The ground-state spin of Ni₆Fe₄ as a polyhedron of 12 triangles and 2 quadrilaterals

Sites 1, 2, 3, 6, 7, 8 are Ni²⁺ (s = 1); sites 4, 5, 9, 10 are Fe³⁺ (s = 5/2). H = Σ J Sᵢ·Sⱼ over 22 bonds (model values, cm⁻¹):
J = 50 on 4–5, 4–9, 4–10, 5–9, 9–10
J = 30 on 1–4, 1–10, 2–5, 2–10, 3–4, 3–5, 5–6, 5–7, 6–9, 7–10, 8–9, 8–10
J = −8 on 1–2, 2–3, 2–7, 6–7, 7–8
Without diagonalizing, which total spin from 0 to 16 has the least energy E(S)? M is the total Sᶻ.

Bounds are rounded outwards (lower ones down, upper ones up) unless marked “about”. Differences and the percentage come from the printed bounds.

Lieb–Mattis fails on the loop 1–4–10–1, with its 3 antiferromagnetic bonds. A best collinear state turns 5, 10 down and frustrates 1–4, 3–4, 4–9, 6–9, 8–9, for an energy −2502.5 + 2×612.5 = −1277.5 and |M| = 6.

S(A) sums the spins on the sites A, and a ⊗ b → c gives the sizes of two spins and of their sum. In a coupled state Sᵢ acts as gᵢS(A) (projection theorem), with g = 1 at first. Joining A to B adds the energy K times the product S(A)·S(B), where K = Σ J gᵢgⱼ over the bonds between them:
  Align S(1,3,9) to 9/2: g = 2/9 for s = 1 and 5/9 for s = 5/2.
  Align S(2,7) to 2: g = 1/2, inner bonds −8×1 = −8.
  Align S(4,6,8) to 9/2: g = 2/9 for s = 1 and 5/9 for s = 5/2.
  Align S(5,10) to 5: g = 1/2.
  S(1,3,9) with S(4,6,8), 9/2 ⊗ 9/2 → 5: product (30 − 24.75 − 24.75)/2 = −9.75, K = 4×30×(2/9)×(5/9) + 50×(5/9)×(5/9) = 2450/81, energy −15925/54; g scales by 1/2 and 1/2.
  S(1,3,4,6,8,9) with S(2,7), 5 ⊗ 2 → 7: product (56 − 30 − 6)/2 = 10, K = −4×8×(1/9)×(1/2) = −16/9, energy −160/9; g scales by (30 + 10)/56 = 5/7 and 2/7.
  S(1,2,3,4,6,7,8,9) with S(5,10), 7 ⊗ 5 → 2: product (6 − 56 − 30)/2 = −40, K = 4×30×(5/63)×(1/2) + 4×30×(1/7)×(1/2) + 4×50×(25/126)×(1/2) = 2090/63, energy −83600/63.
So min E ≤ −8 − 15925/54 − 160/9 − 83600/63 < −1647.6, with S = 2. A matrix-product state certifies E(2) ≤ −1683.2. Any sector with a lower bound above that is out.

Split H − 246.875M into solvable pieces, whose minima add up to a lower bound. M′ is a piece's own M:
  −8 S₁·S₂ is least at 1 ⊗ 1 → 2: 8×(−1) = −8; likewise S₂·S₃, S₆·S₇ and S₇·S₈
  −8 S₂·S₇ is least at 1 ⊗ 1 → 2: 8×(−1) = −8
  6.25 S₄·S(1,3) − 21.875M′ is least at 5/2 ⊗ 2 → 5/2: 6.25×(−3) − 21.875×(5/2) = −73.4375; likewise S₉·S(6,8)
  22.5 S₅·S(2,7) − 56.25M′ is least at 5/2 ⊗ 2 → 3/2: 22.5×(−5.5) − 56.25×(3/2) = −208.125; likewise S₁₀·S(2,7)
  6.25 S₅·S(2,3,6,7) − 28.125M′ is least at 5/2 ⊗ 4 → 7/2: 6.25×(−6.5) − 28.125×(7/2) = −139.0625; likewise S₁₀·S(1,2,7,8)
  11.875 S(1,4,10)² − 47.5M′ is least at spin 1: 11.875×2 − 47.5×1 = −23.75; likewise S(3,4,5)², S(5,6,9)² and S(8,9,10)²
  12.5 S(4,5,9)² − 62.5M′ is least at spin 3/2: 12.5×3.75 − 62.5×(3/2) = −46.875; likewise S(4,9,10)²
  1.25 S(5,10)·S(2,4,7,9) − 5M′ is least at 5 ⊗ 7 → 3: 1.25×(−37) − 5×3 = −61.25
Bonds in several pieces get their full J: 23.75 + 6.25 = 30 on 1–4, 1–10; 22.5 + 6.25 + 1.25 = 30 on 2–5; 25 + 23.75 + 1.25 = 50 on 4–5; 2×25 = 50 on 4–9 (and bonds equivalent by symmetry). The pieces' fields total 47.5 + 28.125 + 21.875 = 97.5 on 1, 3, 6, 8; 2×56.25 + 2×28.125 + 5 = 173.75 on 2, 7; 2×62.5 + 2×47.5 + 21.875 + 5 = 246.875 on 4, 9; 62.5 + 56.25 + 2×47.5 + 28.125 + 5 = 246.875 on 5, 10. The field missing on single spins costs at most 4×149.375×1 + 2×73.125×1 = 743.75. Subtract the squares' s(s+1) terms, 1582.5. The sum is −4×8 − 8 − 2×73.4375 − 2×208.125 − 2×139.0625 − 4×23.75 − 2×46.875 − 61.25 − 743.75 − 1582.5 = −3457.5, so at M = S, E(S) ≥ −3457.5 + 246.875S. That reaches −1683.2 at S ≈ 7.19, and excludes S ≥ 8.

A moment bound minimizes ⟨H⟩ requiring only ⟨O†O⟩ ≥ 0 for spin polynomials O of a given degree (at degree 3, scalars and vectors on connected sites), and that S² acts as S(S+1) in the moments used. Optimality adds two facts about a sector's lowest state: ⟨[H, Sᵢ·Sⱼ×Sₖ]⟩ = 0, and ⟨[O, [H, O]]⟩ ≥ 0 for O = Σ c Sᵢ·Sⱼ. Certified bounds on E(S) (costs are for S = 2), with a dash where one wasn't run:
S | multiplets | degree 1 (16 moments, <0.1 s) ≥ | degree 2 (308, 0.3 s) ≥ | + optimality (308, 0.5 s) ≥ | + degree 3 (2754, 14 s) ≥ | trial ≤
0 | 2646 | −2074.8 | −1672.3 | – | – | –
1 | 7519 | −2135.5 | −1692.7 | −1690.1 | −1678.4 | −1676.5
2 | 11,241 | −2163.6 | −1698.9 | −1696.6 | −1685.0 | −1683.2
3 | 13,356 | −2175.9 | −1689.2 | −1687.0 | −1676.2 | −1674.7
4 | 13,764 | −2170.8 | −1658.5 | – | – | –
5 | 12,699 | −2144.8 | −1599.4 | – | – | –
6 | 10,629 | −2093.5 | −1501.7 | – | – | –
7 | 8111 | −2011.7 | −1307.1 | – | – | –
The spins not listed are already excluded.

Degree 1 removes none; degree 2 removes S = 0 and 4 to 7; optimality removes none; degree 3 removes S = 1 and 3. E(2) is enclosed to 1.8 cm⁻¹ (0.11% of 1683.2). So the ground state has S = 2, and not the collinear 6. The lowest level of another spin lies between −1678.4 + 1683.2 = 4.8 and −1676.5 + 1685 = 8.5 cm⁻¹ higher. In H − hM, no higher spin crosses before h = −1676.2 + 1683.2 = 7 cm⁻¹, about 7.5 T at g = 2 (0.9337 cm⁻¹ per tesla).

Uncertified mean ⟨Sᶻᵢ⟩ at M = S = 2 in the last relaxation (trial state in brackets): 0.38 (0.37) on {1,3,6,8}, 0.73 (0.73) on {2,7}, 1.05 (1.07) on {4,9}, −1.54 (−1.55) on {5,10}. Over all sites they add up to M, apart from rounding.